Casimir bounds for a Heisenberg magnet in a field on an open chain of six sites

Site i has spin sᵢ and spin vector Sᵢ (ħ = 1). Enclose the lowest eigenvalue E₀ of
  (a) H = 3S₁·S₂ + S₂·S₃ + 3S₃·S₄ + S₄·S₅ + 3S₅·S₆ − (3/2)Σᵢ Sᵢᶻ, with all spins 1/2
  (b) H = 2S₁·S₂ − S₂·S₃ − S₃·S₄ − S₄·S₅ + 2S₅·S₆ − (7/2)Σᵢ Sᵢᶻ, with spin 1/2 on sites 1 and 6; 3/2 on sites 2, 3, 4 and 5
  (c) H = 3S₁·S₂ + 3S₂·S₃ + 2S₃·S₄ + 3S₄·S₅ + 3S₅·S₆ − 9Σᵢ Sᵢᶻ, with spin 5/2 on sites 1 and 6; 1/2 on sites 2, 3, 4 and 5

Bounds are rounded outwards (lower ones down, upper ones up). Percentages come from the rounded numbers as printed.

(a) Giving each term its own lowest eigenvalue, E₀ ≥ −51/4. Larger blocks can do better, and the addition of angular momenta solves some of them.

If the spins of two groups of sites add up to p ≥ q, the scalar product of their spin vectors is at least −q(p + 1). Two groups of sites whose spins add up to p and q have, at total spin S, a scalar product of at least [S(S+1) − p(p+1) − q(q+1)]/2. When a block's field μ equals one of its allowed values of S, S(S+1)/2 − μS is least there. Allowing single bonds to take shares of the field, write H as the sum of the left sides in
  (3/2)S₁·S₂ ≥ −(3/2)·(1/2)·(3/2) = −9/8
  (3/2)[S₁·S₂ − (S₁ + S₂)ᶻ] ≥ (3/2)[(2 − 2·(3/4))/2 − 1] = −9/8
  S₂·S₃ ≥ −(1/2)·(3/2) = −3/4
  (3/2)S₃·S₄ ≥ −9/8
  (3/2)[S₃·S₄ − (S₃ + S₄)ᶻ] ≥ −9/8
  S₄·S₅ ≥ −3/4
  (3/2)S₅·S₆ ≥ −9/8
  (3/2)[S₅·S₆ − (S₅ + S₆)ᶻ] ≥ −9/8
The shared terms add up: 3/2 + 3/2 = 3 for S₁·S₂, S₃·S₄, S₅·S₆. So E₀ ≥ −33/4 = −8.25.

Allowing stars (a site with some of its neighbours), write H as the sum of the left sides in
  S₁·S₂ ≥ −3/4
  (3/2)[S₁·S₂ − (S₁ + S₂)ᶻ] ≥ −9/8
  (3/2)[S₃·S₄ − (S₃ + S₄)ᶻ] ≥ −9/8
  (3/2)S₅·S₆ ≥ −9/8
  (3/2)[S₅·S₆ − (S₅ + S₆)ᶻ] ≥ −9/8
  (1/2)S₂·(S₁ + S₃) ≥ −(1/2)·(1/2)·2 = −1/2
  (1/2)S₃·(S₂ + S₄) ≥ −1/2
  S₄·(S₃ + S₅) ≥ −(1/2)·2 = −1
Here 1 + 3/2 + 1/2 = 3 for S₁·S₂; 3/2 + 1/2 + 1 = 3 for S₃·S₄; 3/2 + 3/2 = 3 for S₅·S₆; 1/2 + 1/2 = 1 for S₂·S₃. So E₀ ≥ −29/4 = −7.25.

For an upper bound, take the state with
  the singlets S₁·S₂ = S₃·S₄ = S₅·S₆ = −3/4
A bond between separate factors of the state gives ⟨Sᵢᶻ⟩⟨Sⱼᶻ⟩. This gives ⟨H⟩ = 3·(−3/4) + 3·(−3/4) + 3·(−3/4) = −27/4 = −6.75.

Hence −7.25 ≤ E₀ ≤ −6.75, a gap of 7.4% of the trial energy's depth below the spectrum's mean (at 0). Numerically (uncertified) E₀ ≈ −6.8180, so the lower bound has 86% of the slack.

(b) Term by term, E₀ ≥ −145/4.

Allowing single bonds to take shares of the field, write H as the sum of the left sides in
  −S₂·S₃ ≥ −9/4
  (13/6)(−S₃·S₄) ≥ −39/8
  −S₄·S₅ ≥ −9/4
  (1/4)S₁·S₂ ≥ −(1/4)·(1/2)·(5/2) = −5/16
  (7/4)[S₁·S₂ − 2(S₁ + S₂)ᶻ] ≥ (7/4)[(6 − 3/4 − 15/4)/2 − 4] = −91/16
  (7/6)[S₃·S₄ − 3(S₃ + S₄)ᶻ] ≥ (7/6)[(12 − 2·(15/4))/2 − 9] = −63/8
  (1/4)S₅·S₆ ≥ −5/16
  (7/4)[S₅·S₆ − 2(S₅ + S₆)ᶻ] ≥ (7/4)[(6 − 15/4 − 3/4)/2 − 4] = −91/16
Here −13/6 + 7/6 = −1 for S₃·S₄; 1/4 + 7/4 = 2 for S₁·S₂, S₅·S₆; −(7/4)·2 = −7/2 for S₁ᶻ, S₂ᶻ, S₅ᶻ, S₆ᶻ; −(7/6)·3 = −7/2 for S₃ᶻ, S₄ᶻ. So E₀ ≥ −117/4 = −29.25. Allowing stars gains nothing.

For an upper bound, take the state with
  S₁ and S₂ coupled to spin 1 up, with scalar product −5/4 and ⟨S₁ᶻ⟩ = −1/4, ⟨S₂ᶻ⟩ = 5/4
  S₅ and S₆ coupled to spin 1 up, with scalar product −5/4 and ⟨S₅ᶻ⟩ = 5/4, ⟨S₆ᶻ⟩ = −1/4
  S₃ᶻ = S₄ᶻ = 3/2
The moments follow from a rule: if spins p and q are coupled to total spin S with Sᶻ = S, the first has the mean z component [S(S+1) + p(p+1) − q(q+1)]/(2S + 2). This gives ⟨H⟩ = 2·(−5/4) − (5/4)·(3/2) − (3/2)·(3/2) − (3/2)·(5/4) + 2·(−5/4) − (7/2)·5 = −57/2 = −28.5.

Hence −29.25 ≤ E₀ ≤ −28.5, a gap of 2.6% of the trial energy's depth below the spectrum's mean (at 0). Numerically E₀ ≈ −28.7828, so the lower bound has 62% of the slack.

(c) Term by term, E₀ ≥ −159/2.

Allowing single bonds to take shares of the field, write H as the sum of the left sides in
  7(−S₃ᶻ) ≥ −7/2
  7(−S₄ᶻ) ≥ −7/2
  3[S₁·S₂ − 3(S₁ + S₂)ᶻ] ≥ 3[(12 − 35/4 − 3/4)/2 − 9] = −93/4
  3S₂·S₃ ≥ −3·(1/2)·(3/2) = −9/4
  2[S₃·S₄ − (S₃ + S₄)ᶻ] ≥ 2[(2 − 2·(3/4))/2 − 1] = −3/2
  3S₄·S₅ ≥ −9/4
  3[S₅·S₆ − 3(S₅ + S₆)ᶻ] ≥ 3[(12 − 3/4 − 35/4)/2 − 9] = −93/4
Here −7 − 2 = −9 for S₃ᶻ, S₄ᶻ; −3·3 = −9 for S₁ᶻ, S₂ᶻ, S₅ᶻ, S₆ᶻ. So E₀ ≥ −119/2 = −59.5.

Allowing stars, write H as the sum of the left sides in
  (2/3)[S₁·S₂ − 3(S₁ + S₂)ᶻ] ≥ (2/3)[(12 − 35/4 − 3/4)/2 − 9] = −31/6
  (2/3)S₂·S₃ ≥ −(2/3)·(1/2)·(3/2) = −1/2
  2[S₃·S₄ − (S₃ + S₄)ᶻ] ≥ −3/2
  (2/3)S₄·S₅ ≥ −1/2
  (2/3)[S₅·S₆ − 3(S₅ + S₆)ᶻ] ≥ (2/3)[(12 − 3/4 − 35/4)/2 − 9] = −31/6
  (1/3)S₂·(S₁ + S₃) ≥ −(1/3)·(1/2)·4 = −2/3
  2[S₂·(S₁ + S₃) − (7/2)(S₁ + S₂ + S₃)ᶻ] ≥ 2[(63/4 − 3/4 − 12)/2 − 49/4] = −43/2
  (1/3)S₅·(S₄ + S₆) ≥ −2/3
  2[S₅·(S₄ + S₆) − (7/2)(S₄ + S₅ + S₆)ᶻ] ≥ −43/2
Here 2/3 + 1/3 + 2 = 3 for S₁·S₂, S₂·S₃, S₄·S₅, S₅·S₆; −(2/3)·3 − 2·(7/2) = −9 for S₁ᶻ, S₂ᶻ, S₅ᶻ, S₆ᶻ; −2 − 2·(7/2) = −9 for S₃ᶻ, S₄ᶻ. So E₀ ≥ −343/6 ≥ −57.1667.

For an upper bound, take the state with
  S₂ and S₁ + S₃ (spin 3) coupled to spin 5/2 up, with scalar product −2 and ⟨S₁ᶻ⟩ = 50/21, ⟨S₂ᶻ⟩ = −5/14, ⟨S₃ᶻ⟩ = 10/21
  S₄ + S₆ (spin 3) and S₅ coupled to spin 5/2 up, with scalar product −2 and ⟨S₄ᶻ⟩ = 10/21, ⟨S₅ᶻ⟩ = −5/14, ⟨S₆ᶻ⟩ = 50/21
In a group of sites at its largest spin p, Sᵢ acts as sᵢ/p times the group's spin, and an inner bond gives sᵢsⱼ. This gives ⟨H⟩ = 3·(−5/3) + 3·(−1/3) + 2·(10/21)·(10/21) + 3·(−1/3) + 3·(−5/3) − 9·5 ≤ −56.5464.

Hence −57.1667 ≤ E₀ ≤ −56.5464, a gap of 1.1% of the trial energy's depth below the spectrum's mean (at 0). Numerically E₀ ≈ −56.5570, so the lower bound has 98% of the slack.